Band bottom of a hexagonal array of quantum dots with space group P3c1

A particle in the infinite continuum has H = −∇²/(4π²) + V. The cell is spanned by two unit vectors 120° apart and a perpendicular one of length 0.8. With centres in fractional coordinates, V = −8 in balls of radius 0.14 centred at (1/3, 2/3, 1/3) and (1/3, 2/3, 5/6); V = −15 in balls of radius 0.1 centred at (0, 0.3, 2/3), (0, 0.7, 1/6), (0.3, 0, 2/3), (0.3, 0.3, 1/6), (0.7, 0, 1/6) and (0.7, 0.7, 2/3); and V = 0 elsewhere. Bound its least energy E₀.

Bounds are rounded outwards (lower ones down, upper ones up), and each term in a sum's upper bound is rounded up. Percentage widths come from the printed numbers.

The balls fill f = 2×(4π/3)×0.14³/(0.8×√3/2) ≈ 0.03318 and 6×(4π/3)×0.1³/(0.8×√3/2) ≈ 0.036276 of the cell. So ⟨V⟩ ≈ −0.8096, its variance is σ² ≈ 9.630, and −15 ≤ E₀ ≤ −0.80. Wave vectors are listed in the reciprocal basis, so exp(2πi G·r) is periodic for integers G = (h, j, l), and |G|² = (4/3)[h² + hj + j² + 1.171875l²]. The ground state is periodic, and every wave but the constant has kinetic energy t = |G|² ≥ 4/3. Temple's bound fails, since 4/3 − 15 doesn't exceed ⟨V⟩. Capping all those t at 4/3 lowers H to 4/3 + V minus 4/3 times the projector on the constant. So E is a lower bound if 4/3 + V − E is positive, with harmonic mean at least 4/3. At E = −13.72 that mean is 1/(0.03318/(4/3 + 5.72) + 0.036276/(4/3 − 1.28) + 0.930544/(4/3 + 13.72)) ≈ 1.339.

The Fourier coefficients are V(G) = Σ V f F S, where F = 3(sin x − x cos x)/x³ at x = 2π|G| × radius, and S is the mean of exp(−2πi G·r) over the centres. Let w sum |V(G)|² over a set of equivalent G, so that by Parseval the w total σ². Among the first shells, it vanishes for (0, 0, 1), (1, 0, 1) and (0, 1, 1). Off the constant, H ≥ t − 15, so by the Schur complement any E below −41/3 with Σ w/(t − 15 − E) ≤ ⟨V⟩ − E is a lower bound. Try E = −13.7, with F and w calculated from unrounded values:

G | count | t | x | F | S | w | w/(t − 1.3) ≤
(1, 0, 0) | 6 | 4/3 | 1.02, 0.73 | 0.901, 0.948 | −0.5 − 0.866i, 0.127 | 0.27453 | 8.236
(1, 1, 0) | 6 | 4 | 1.76, 1.26 | 0.723, 0.851 | 1, −0.476 | 0.00482 | 0.002
(2, 0, 0) | 6 | 16/3 | 2.03, 1.45 | 0.644, 0.805 | −0.5 + 0.866i, −0.206 | 0.316 | 0.079
(1, 1, 1) | 12 | 5.5625 | 2.07, 1.48 | 0.631, 0.797 | 0, 0.719 + 0.415i | 1.554 | 0.365
(0, 0, 2) | 2 | 6.25 | 2.20, 1.57 | 0.593, 0.774 | −0.5 + 0.866i, −0.5 − 0.866i | 0.272 | 0.055

The remaining 7.21, or 75% of σ², has t ≥ 331/48 and adds at most 1.289. The total, 10.026, is under ⟨V⟩ − E ≥ 12.890, so E₀ ≥ −13.7, which beats −13.72.

Now keep all waves below t = Λ, and write [g] for a function's matrix in them. Schur's bound subtracts ([V²] − [V]²)/(Λ − 15 − E) from [V]. Capping the kinetic energy at Λ replaces [V] by [1/(Λ + V − E)]⁻¹ − Λ + E, since a positive g is at least [1/g]⁻¹. Either way, E is a lower bound if t plus that matrix has no eigenvalue below E.

waves | Λ | Ritz (upper) | Schur | capped | width/(⟨V⟩ − E₀) | time
1 | 4/3 | −0.80 | −14.38 | −13.72 | 426% | 3 ms
21 | 4 | −1.06 | −13.08 | −11.27 | 337% | 6 ms
47 | 6.90 | −1.59 | −12.19 | −9.07 | 247% | 12 ms
149 | 14.1 | −2.49 | −8.49 | −5.91 | 113% | 81 ms
393 | 26.9 | −3.35 | −5.18 | −4.47 | 37% | 0.7 s
977 | 148/3 | −3.84 | −4.18 | −4.12 | 9.2% | 9.6 s

So −4.12 ≤ E₀ ≤ −3.84. The table's percentages take ⟨V⟩ − E₀ as 3.0304. From 149 waves on, the width falls about as Λ^−2.0. The Ritz state has kinetic energy 5.4, and 1.2% and 61% of its weight in the two sets of balls, which fill 3.3% and 3.6%.

Second-order perturbation theory has Σw/t ≈ 0.206 + 0.001 + 0.059 + 0.279 + 0.044, plus at most 1.046. Its energy, in [−2.45, −1.39], is provably too high.

At other strengths:

V scaled by | ⟨V⟩ | capped, one wave | E₀ from 393 waves
−1 | 0.81 | 0.08 | [0.340, 0.368]
0.25 | −0.20 | −2.50 | [−0.290, −0.278]
1 | −0.81 | −13.72 | [−4.47, −3.35]
4 | −3.24 | −58.72 | [−47, −35]